An electron in a nanocrystal of cubic symmetry with 14 facets

In nm, the crystal is cut out by x ≤ 4 and x + y + z ≤ 5, with their images under every permutation and sign change of x, y and z. Bound the lowest eigenvalue λ of the continuum −∇² with hard walls, and the confinement energy 38.1λ/m meV for an effective mass of m = 0.25 electron masses.

Bounds are rounded outwards (lower ones down, upper ones up). Gaps, percentages and energies in meV come from the printed bounds.

facet | copies | corners | area | distance from (0, 0, 0) | copies×area/distance
x = 4 | 6 | (4, 0, −1), (4, 1, 0), (4, 0, 1), (4, −1, 0) | 2 | 4 | 3
x + y + z = 5 | 8 | (4, 0, 1), (4, 1, 0), (1, 4, 0), (0, 4, 1), (0, 1, 4), (1, 0, 4) | 11√3 | 5√3/3 | 264/5

The volume is 16 + 440/3 = 488/3, and a ball of that volume has a lower level (Faber–Krahn), so λ ≥ 0.8606. A trial state that is constant on scaled copies of the surface gives λ ≤ π²Σ(area/distance)/(3×volume) ≈ π²×55.800/(3×162.67), at most 1.129.

The section at height z or −z has the area S = 46 − 12z − 2z² for 0 ≤ z ≤ 1 and 50 − 20z + 2z² for 1 ≤ z ≤ 4. By Faber–Krahn in the plane it costs at least V = (2.4048255…)²π/S, so the lowest level of −f″ + Vf is a lower bound. With each slab's least V, integrate −f″ + Vf = 0.777f downwards from f(4) = 0:

down to z | largest S | V ≥ | −f′/f
3.75 | 3.125 | 5.81 | 4.41
3.5 | 4.500 | 4.03 | 2.54
3.25 | 6.125 | 2.96 | 1.91
3 | 8.000 | 2.27 | 1.55
2.75 | 10.13 | 1.79 | 1.30
2.5 | 12.50 | 1.45 | 1.11
2.25 | 15.13 | 1.20 | 0.954
2 | 18.00 | 1.00 | 0.816
1.75 | 21.125 | 0.860 | 0.695
1.5 | 24.50 | 0.741 | 0.584
1.25 | 28.13 | 0.645 | 0.481
1 | 32.00 | 0.567 | 0.382
0.75 | 35.88 | 0.506 | 0.286
0.5 | 39.50 | 0.459 | 0.192
0.25 | 42.88 | 0.423 | 0.099
0 | 46.00 | 0.394 | 0.0020

With no node and f still growing at the middle, λ ≥ 0.777. Among states even under x → −x, y → −y and z → −z, Liu's Crouzeix–Raviart bound (7644 faces) puts the first two levels above 0.900 and 2.43. Given the second, Lehmann–Goerisch turns each Ritz upper bound into a lower one, here with polynomials on 63 tetrahedra:

degree | functions | lower | upper | gap/upper | time
2 | 97 | 0.940 | 0.953 | 1.4% | 10 ms
3 | 312 | 0.94503 | 0.94537 | 0.036% | 20 ms
4 | 722 | 0.945148 | 0.945196 | 0.0051% | 50 ms
6 | 2379 | 0.9451679 | 0.9451726 | 0.00050% | 0.4 s

With 0.9451679 ≤ λ ≤ 0.9451726, the energy is 144.043 to 144.045 meV, of which Faber–Krahn proves 91% and the slices 82%. The lowest level that is odd under x → −x lies in [1.90237, 1.90258], by the same method, so it is 145.87 to 145.91 meV higher.